H₇⁶⁺ as a centred hexagon: a two-sided bound from Temple's inequality, with the next level bounded by Sturmians

An electron moves around these fixed nuclei, with positions (x, y, z) in bohr:
  1: charge 1 at (0, 0, 0)
  2: charge 1 at (1, 0, 0)
  3: charge 1 at (0.5, 0.87, 0)
  4: charge 1 at (−0.5, 0.87, 0)
  5: charge 1 at (−1, 0, 0)
  6: charge 1 at (−0.5, −0.87, 0)
  7: charge 1 at (0.5, −0.87, 0)
E is the ground-state energy. In atomic units, without the constant repulsion between the nuclei, H = −∇²/2 + V, where V is the sum over the nuclei of −(charge)/(distance from the nucleus). Write Δ for ∇².
A variational calculation with many Gaussians gives E ≈ −5.978 (computed). It guides the search, but the proof does not rely on it. The task is to bound E from both sides, without a basis set. Proved bounds are rounded outwards at each step, and the window comes from the printed bounds.

Let E₁ be the next level among states that are even in x, y and z, as the lowest one is. On these states (H − E)(H − E₁) ≥ 0, as no level lies between. For a trial state with mean ⟨H⟩ < E₁ and variance σ² = ⟨H²⟩ − ⟨H⟩², that gives
  ⟨H⟩ − σ²/(E₁ − ⟨H⟩) ≤ E ≤ ⟨H⟩ (Temple's inequality).
E₁ may be replaced by a proved lower bound that is still above ⟨H⟩, but not by a variational estimate, which is too high. So first bound E₁ from below.

Let T = (k² − ∇²)/2. By the Birman–Schwinger principle, H has as many levels below −k²/2 as −kT⁻¹V has eigenvalues above k. For one nucleus of charge Z, that operator's eigenvalues are Z/n, and its eigenfunctions are the Sturmians of shell n, which are hydrogen-like orbitals that all have the exponent k. Keep the shells n ≤ N on each nucleus, and raise its other eigenvalues to Z/(N + 1). In the inner product ⟨f|T|g⟩, that gives
  −kT⁻¹V ≤ C + F,
where the number C is the sum of Z/(N + 1) over the nuclei, and F is the sum of Z(1/n − 1/(N + 1)) times the projection on each shell that is kept. F has finite rank, so its eigenvalues are those of a small matrix of the Sturmians' overlaps. These are polynomials times exponentials, such as (1 + kR) exp(−kR) for two 1s Sturmians a distance R apart. If C plus F's second largest eigenvalue on these states is at most k, then E₁ ≥ −k²/2. Each step tries one more shell on each group of nuclei, up to N = 3, and keeps the best if it gains enough. Here are the smallest such k, rounded up, as shells are added, where N is listed for the groups of nuclei {1} and {2, 3, 4, 5, 6, 7}:
  N | size of the matrix | C | k | F's two largest eigenvalues | −k²/2, rounded down
  1, 1 | 3 | 3.500 | 3.96 | 0.678, 0.451 | −7.9
  2, 1 | 4 | 3.333 | 3.86 | 0.801, 0.526 | −7.5
  1, 2 | 8 | 2.500 | 3.13 | 1.304, 0.628 | −4.9 (kept)
  2, 2 | 9 | 2.333 | 2.96 | 1.540, 0.623 | −4.4
  1, 3 | 18 | 2.000 | 2.78 | 1.939, 0.772 | −3.9 (kept)
  2, 3 | 19 | 1.833 | 2.6 | 2.228, 0.766 | −3.4 (kept)
One more step, not shown, raises the bound by less than 5% of its distance from the computed E, so it is not kept. At k = 2.6, the condition was verified in interval arithmetic, which proves E₁ ≥ −3.4.

Terms that are alike share a coefficient, and are written as sums:
  Σ is over all the nuclei
  Σ_B is over nuclei 2, 3, 4, 5, 6 and 7
  Σ_K is over the pairs (1, 2), (1, 3), (1, 4), (1, 5), (1, 6) and (1, 7), 1.0 apart
  Σ_L is over the pairs (2, 3), (2, 7), (3, 4), (4, 5), (5, 6) and (6, 7), 1.0 apart
  Σ_T is over the triples (1, 2, 3), (1, 2, 7), (1, 3, 4), (1, 4, 5), (1, 5, 6) and (1, 6, 7)
Inside a sum, a, b and d are the electron's distances from the first, second and third nucleus. So |∇a| = 1 and Δa = 2/a, and c = ∇a·∇b is the cosine of the angle between the directions to the two nuclei. Also r² = x² + y² + z².

Now take ψ = P, with P a combination of Slater-like functions, so that Hψ = VP − ΔP/2. The variance is the mean square of Hψ/ψ − ⟨H⟩, the deviation of the local energy. The tables of regions show where that is large, but do not steer the search. Each round scans a fixed list of functions, with exponents and constants sized from the variational calculation, skipping any that are nearly combinations of those in use. Of the candidates that do not raise ⟨H⟩ too far, it keeps the one that gives the least σ². The others shown are sampled afterwards, favouring a low σ² or ⟨H⟩ but leaving out near-ties with the one kept. These rounds are only computed, and the last state is then treated rigorously.

Using the computed E, draw an exponent at random near 0.9√(−2E), and round it. Start with equal orbitals on all the nuclei, P = Σ(exp(−3.2a)).
Then ⟨H⟩ ≈ −5.26 and σ² ≈ 21. Temple's correction is about 21/1.9 ≈ 11.

Round 1. The variance comes from these regions:
  region | probability | share of σ² | mean deviation there
  within 0.3 of nucleus 1 | 4% | 9% | 2
  within 0.3 of nucleus 2, 3, 4, 5, 6 or 7 | 19% | 79% | 5
  in between | 74% | 12% | −1.4
  over 1 from every nucleus | 3% | under 0.5% | −1.5
Some of the candidates have these Laplacians:
  f = Σ_L((a + b) exp(−1.6a − 1.6b)), Δf = Σ_L((2/a − 3.2(a + b)/a + 2/b − 3.2(a + b)/b − 6.4(1 + c) + 5.12(1 + c)(a + b)) exp(−1.6a − 1.6b)).
  f = Σ_L(ab exp(−1.6a − 1.6b)), Δf = Σ_L((2a/b + 2b/a − 3.2a(2 + c) − 3.2b(2 + c) + 2c + 5.12ab(1 + c)) exp(−1.6a − 1.6b)).
  f = Σ_K(b² exp(−3.2a)), Δf = Σ_K((6 − 6.4b²/a + 10.24b² − 12.8bc) exp(−3.2a)).
  f = Σ_K((a + b) exp(−1.6a − 1.6b)), Δf = Σ_K((2/a − 3.2(a + b)/a + 2/b − 3.2(a + b)/b − 6.4(1 + c) + 5.12(1 + c)(a + b)) exp(−1.6a − 1.6b)).
With the coefficients that minimize σ² for each of the 82 candidates, the results include:
  function | its coefficient | ⟨H⟩ | σ²
  Σ_L((a + b) exp(−1.6a − 1.6b)) | 6.4 | −5.681 | 0.960
  Σ_L(ab exp(−1.6a − 1.6b)) | 3.7 | −5.608 | 1.18
  Σ_K(b² exp(−3.2a)) | 0.40 | −5.676 | 14.8
  Σ_K((a + b) exp(−1.6a − 1.6b)) | 5.1 | −5.951 | 0.166
Keep Σ_K((a + b) exp(−1.6a − 1.6b)). Rounded, P = Σ(exp(−3.2a)) + 5 Σ_K((a + b) exp(−1.6a − 1.6b)).
Then ⟨H⟩ ≈ −5.951 and σ² ≈ 0.17. Temple's correction is about 0.17/2.6 ≈ 0.065.

Round 2. The variance comes from these regions:
  region | probability | share of σ² | mean deviation there
  within 0.3 of nucleus 1 | 5% | 3% | −0.22
  within 0.3 of nucleus 2, 3, 4, 5, 6 or 7 | 7% | 21% | −0.3
  in between | 81% | 64% | −0.01
  over 1 from every nucleus | 7% | 12% | 0.5
Some of the candidates have these Laplacians:
  f = Σ_L(b² exp(−3.2a) + a² exp(−3.2b)), Δf = Σ_L((6 − 6.4b²/a + 10.24b² − 12.8bc) exp(−3.2a) + (6 − 6.4a²/b + 10.24a² − 12.8ac) exp(−3.2b)).
  f = Σ_K(exp(−2.56a − 0.64b)), Δf = Σ_K((−5.12/a − 1.28/b + 0.4096(17 + 8c)) exp(−2.56a − 0.64b)).
  f = Σ_B(a exp(−3.2a)), Δf = Σ_B((2/a − 12.8 + 10.24a) exp(−3.2a)).
  f = Σ_K(exp(−3.2a)/(2 + b)), Δf = Σ_K((−6.4/(a(2 + b)) + 10.24/(2 + b) − 2/(b(2 + b)²) + 6.4c/(2 + b)² + 2/(2 + b)³) exp(−3.2a)).
  f = Σ_K((a − b) exp(−3.2a)), Δf = Σ_K((2/a − 2/b − 12.8 + 6.4b/a + 10.24a − 10.24b + 6.4c) exp(−3.2a)).
With the coefficients that minimize σ² for each of the 81 candidates, the results include:
  function | its coefficient | ⟨H⟩ | σ²
  Σ_L(b² exp(−3.2a) + a² exp(−3.2b)) | −0.24 | −5.96716 | 0.0899
  Σ_T(exp(−1.1a − 1.1b − 1.1d)) | 10 | −5.97768 | 0.00406
  Σ_K(exp(−2.56a − 0.64b)) | 0.14 | −5.95313 | 0.159
  Σ_B(a exp(−3.2a)) | no gain (meaning under about 1%)
  Σ_K(exp(−3.2a)/(2 + b)) | 0.14 | −5.95198 | 0.161
  Σ_K((a − b) exp(−3.2a)) | −0.027 | −5.95105 | 0.164
Keep Σ_T(exp(−1.1a − 1.1b − 1.1d)). Rounded, P = Σ(exp(−3.2a)) + 5 Σ_K((a + b) exp(−1.6a − 1.6b)) + 10 Σ_T(exp(−1.1a − 1.1b − 1.1d)).
Then ⟨H⟩ ≈ −5.9777 and σ² ≈ 0.0041. Temple's correction is about 0.0041/2.6 ≈ 0.0016.
One more round finds a smaller σ², but it is below the search's preset floor on σ², so that state is not kept, and the search stops.

For the last state kept, integration with interval arithmetic on boxes, with separate bounds at the nuclei and far away, gives −5.97783 ≤ ⟨H⟩ ≤ −5.97756 and σ² ≤ 0.00415. Temple's correction is at most 0.00415/2.57 ≤ 0.00162, which proves −5.97945 ≤ E ≤ −5.97756, a window of 0.0019.